Anticommuting sets for ten Majorana fermions with eleven couplings

The γᵢ are Hermitian, with γᵢγⱼ + γⱼγᵢ = 2δᵢⱼ, and act on 32 states, of both fermion parities. A string is a Hermitian product such as iγ₁γ₂, and squares to 1. Enclose the lowest eigenvalue E₀ of
  (a) H = −iγ₁γ₆ − iγ₂γ₈ + iγ₇γ₈ + γ₁γ₂γ₅γ₆ + γ₁γ₂γ₉γ₁₀ − γ₁γ₅γ₆γ₇ + γ₁γ₇γ₈γ₉ + γ₂γ₃γ₄γ₈ + γ₂γ₆γ₇γ₈ − γ₄γ₅γ₆γ₇ + γ₄γ₇γ₈γ₁₀
  (b) H = −iγ₁γ₆ − iγ₂γ₈ − iγ₇γ₈ + γ₁γ₂γ₅γ₆ − γ₁γ₂γ₉γ₁₀ − γ₁γ₅γ₆γ₇ − γ₁γ₇γ₈γ₉ + γ₂γ₃γ₄γ₈ + γ₂γ₆γ₇γ₈ − γ₄γ₅γ₆γ₇ − γ₄γ₇γ₈γ₁₀

Bounds are rounded outwards (lower ones down, upper ones up). Percentages come from the rounded numbers as printed.

(a) Giving each term its own lowest eigenvalue, E₀ ≥ −11. These terms anticommute:
  iγ₁γ₆ with γ₁γ₂γ₉γ₁₀, γ₁γ₇γ₈γ₉, γ₂γ₆γ₇γ₈, γ₄γ₅γ₆γ₇
  iγ₂γ₈ with iγ₇γ₈, γ₁γ₂γ₅γ₆, γ₁γ₂γ₉γ₁₀, γ₁γ₇γ₈γ₉, γ₄γ₇γ₈γ₁₀
  iγ₇γ₈ with γ₁γ₅γ₆γ₇, γ₂γ₃γ₄γ₈, γ₄γ₅γ₆γ₇
  γ₁γ₂γ₅γ₆ with γ₁γ₅γ₆γ₇, γ₁γ₇γ₈γ₉, γ₂γ₃γ₄γ₈
  γ₁γ₂γ₉γ₁₀ with γ₁γ₅γ₆γ₇, γ₂γ₃γ₄γ₈, γ₂γ₆γ₇γ₈, γ₄γ₇γ₈γ₁₀
  γ₁γ₅γ₆γ₇ with γ₄γ₅γ₆γ₇, γ₄γ₇γ₈γ₁₀
  γ₁γ₇γ₈γ₉ with γ₂γ₃γ₄γ₈, γ₄γ₅γ₆γ₇
  γ₂γ₃γ₄γ₈ with γ₄γ₅γ₆γ₇
A sum Σ aP of mutually anticommuting strings squares to Σ a², so it is at least −√(Σ a²). Splitting the terms into such groups,
  −iγ₁γ₆ + γ₂γ₆γ₇γ₈ ≥ −√(1 + 1) = −√2
  γ₁γ₂γ₅γ₆ − iγ₂γ₈ + γ₁γ₇γ₈γ₉ ≥ −√(1 + 1 + 1) = −√3
  −γ₁γ₅γ₆γ₇ + γ₄γ₇γ₈γ₁₀ + γ₁γ₂γ₉γ₁₀ ≥ −√(1 + 1 + 1) = −√3
  −γ₄γ₅γ₆γ₇ + γ₂γ₃γ₄γ₈ + iγ₇γ₈ ≥ −√(1 + 1 + 1) = −√3
and E₀ ≥ −√2 − 3√3 ≥ −6.6104.

Putting a = ⟨P⟩ gives Σ⟨P⟩² ≤ 1 on any such set. These inequalities can be added with weights, even where the sets overlap. The weighted sets
  6 × {iγ₇γ₈, γ₁γ₅γ₆γ₇, γ₄γ₅γ₆γ₇}
  5 × {γ₁γ₂γ₅γ₆, γ₁γ₇γ₈γ₉, γ₂γ₃γ₄γ₈}
  1 × {iγ₂γ₈, γ₁γ₂γ₅γ₆, γ₁γ₇γ₈γ₉}
  5 × {iγ₁γ₆, γ₁γ₂γ₉γ₁₀, γ₂γ₆γ₇γ₈}
  5 × {iγ₂γ₈, γ₁γ₂γ₉γ₁₀, γ₄γ₇γ₈γ₁₀}
add up to 5⟨iγ₁γ₆⟩² + 6⟨iγ₂γ₈⟩² + 6⟨iγ₇γ₈⟩² + 6⟨γ₁γ₂γ₅γ₆⟩² + 10⟨γ₁γ₂γ₉γ₁₀⟩² + 6⟨γ₁γ₅γ₆γ₇⟩² + 6⟨γ₁γ₇γ₈γ₉⟩² + 5⟨γ₂γ₃γ₄γ₈⟩² + 5⟨γ₂γ₆γ₇γ₈⟩² + 6⟨γ₄γ₅γ₆γ₇⟩² + 5⟨γ₄γ₇γ₈γ₁₀⟩² ≤ 22. By Cauchy–Schwarz, with each squared coupling divided by its coefficient in that sum,
  ⟨H⟩² ≤ 22·(1/5 + 1/6 + 1/6 + 1/6 + 1/10 + 1/6 + 1/6 + 1/5 + 1/5 + 1/6 + 1/5) = 209/5,
so E₀ ≥ −6.4653.

For an upper bound, start from the uniform mixture with iγ₂γ₅ = iγ₁γ₆ = 1, iγ₇γ₈ = iγ₄γ₁₀ = −1. With c = cos θ and s = sin θ, U = exp(iθG/2) has U†PU = cP + i·sPG if P anticommutes with G. Apply U in turn for
  G = γ₁γ₂γ₇γ₈, c₁ = 21/29, s₁ = −20/29
  G = γ₄γ₅γ₆γ₈, c₂ = 15/17, s₂ = −8/17
  G = iγ₂γ₅γ₆γ₇γ₈γ₉, c₃ = 15/17, s₃ = −8/17
  G = iγ₁γ₂γ₄γ₇γ₈γ₉, c₄ = 12/13, s₄ = −5/13
Only products of the fixed strings have nonzero means in the starting state, so ⟨iγ₁γ₆⟩ = c₁c₂c₃c₄ = 56700/108953, ⟨iγ₂γ₈⟩ = ⟨γ₁γ₅γ₆γ₇⟩ = ⟨γ₂γ₃γ₄γ₈⟩ = 0, ⟨iγ₇γ₈⟩ = −c₂ = −15/17, ⟨γ₁γ₂γ₅γ₆⟩ = −c₃ = −15/17, ⟨γ₁γ₂γ₉γ₁₀⟩ = s₄ = −5/13, ⟨γ₁γ₇γ₈γ₉⟩ = s₃ = −8/17, ⟨γ₂γ₆γ₇γ₈⟩ = s₁c₄ = −240/377, ⟨γ₄γ₅γ₆γ₇⟩ = −s₂c₃ = 120/289, ⟨γ₄γ₇γ₈γ₁₀⟩ = −c₄ = −12/13. This gives ⟨H⟩ = −56700/108953 − 15/17 − 15/17 − 5/13 − 8/17 − 240/377 − 120/289 − 12/13 ≤ −5.1152.

Hence −6.4653 ≤ E₀ ≤ −5.1152, a gap of 26% of the trial energy's depth below the spectrum's mean (at 0). Numerically (uncertified) E₀ ≈ −5.5652, so the lower bound has 67% of the slack.

(b) Term by term, E₀ ≥ −11. Grouping the terms,
  −iγ₁γ₆ + γ₂γ₆γ₇γ₈ ≥ −√(1 + 1) = −√2
  γ₁γ₂γ₅γ₆ − iγ₂γ₈ − γ₁γ₇γ₈γ₉ ≥ −√(1 + 1 + 1) = −√3
  −γ₁γ₅γ₆γ₇ − γ₄γ₇γ₈γ₁₀ − γ₁γ₂γ₉γ₁₀ ≥ −√(1 + 1 + 1) = −√3
  −γ₄γ₅γ₆γ₇ + γ₂γ₃γ₄γ₈ − iγ₇γ₈ ≥ −√(1 + 1 + 1) = −√3
and E₀ ≥ −√2 − 3√3 ≥ −6.6104.

The weighted sets
  6 × {iγ₇γ₈, γ₁γ₅γ₆γ₇, γ₄γ₅γ₆γ₇}
  5 × {γ₁γ₂γ₅γ₆, γ₁γ₇γ₈γ₉, γ₂γ₃γ₄γ₈}
  1 × {iγ₂γ₈, γ₁γ₂γ₅γ₆, γ₁γ₇γ₈γ₉}
  5 × {iγ₁γ₆, γ₁γ₂γ₉γ₁₀, γ₂γ₆γ₇γ₈}
  5 × {iγ₂γ₈, γ₁γ₂γ₉γ₁₀, γ₄γ₇γ₈γ₁₀}
add up to 5⟨iγ₁γ₆⟩² + 6⟨iγ₂γ₈⟩² + 6⟨iγ₇γ₈⟩² + 6⟨γ₁γ₂γ₅γ₆⟩² + 10⟨γ₁γ₂γ₉γ₁₀⟩² + 6⟨γ₁γ₅γ₆γ₇⟩² + 6⟨γ₁γ₇γ₈γ₉⟩² + 5⟨γ₂γ₃γ₄γ₈⟩² + 5⟨γ₂γ₆γ₇γ₈⟩² + 6⟨γ₄γ₅γ₆γ₇⟩² + 5⟨γ₄γ₇γ₈γ₁₀⟩² ≤ 22. By Cauchy–Schwarz,
  ⟨H⟩² ≤ 22·(1/5 + 1/6 + 1/6 + 1/6 + 1/10 + 1/6 + 1/6 + 1/5 + 1/5 + 1/6 + 1/5) = 209/5,
so E₀ ≥ −6.4653.

For an upper bound, start from the uniform mixture with iγ₂γ₅ = iγ₁γ₆ = iγ₇γ₈ = 1, iγ₄γ₁₀ = −1. Apply U in turn for
  G = iγ₂γ₇, c₁ = 4/5, s₁ = −3/5
  G = γ₁γ₂γ₇γ₈, c₂ = 21/29, s₂ = −20/29
  G = γ₄γ₅γ₆γ₈, c₃ = 12/13, s₃ = 5/13
  G = iγ₁γ₂γ₄γ₇γ₈γ₉, c₄ = 12/13, s₄ = −5/13
Then ⟨iγ₁γ₆⟩ = c₂c₃c₄ = 3024/4901, ⟨iγ₂γ₈⟩ = −s₁c₃ = 36/65, ⟨iγ₇γ₈⟩ = c₁c₃ = 48/65, ⟨γ₁γ₂γ₅γ₆⟩ = −c₁ = −4/5, ⟨γ₁γ₂γ₉γ₁₀⟩ = −c₁s₄ = 4/13, ⟨γ₁γ₅γ₆γ₇⟩ = −s₁ = 3/5, ⟨γ₁γ₇γ₈γ₉⟩ = ⟨γ₂γ₃γ₄γ₈⟩ = 0, ⟨γ₂γ₆γ₇γ₈⟩ = s₂c₄ = −240/377, ⟨γ₄γ₅γ₆γ₇⟩ = c₁s₃ = 4/13, ⟨γ₄γ₇γ₈γ₁₀⟩ = c₁c₄ = 48/65. This gives ⟨H⟩ = −3024/4901 − 36/65 − 48/65 − 4/5 − 4/13 − 3/5 − 240/377 − 4/13 − 48/65 ≤ −5.2997.

Hence −6.4653 ≤ E₀ ≤ −5.2997, a gap of 22% of the trial energy's depth below the spectrum's mean (at 0). Numerically E₀ ≈ −5.9779, so the upper bound has 58% of the slack.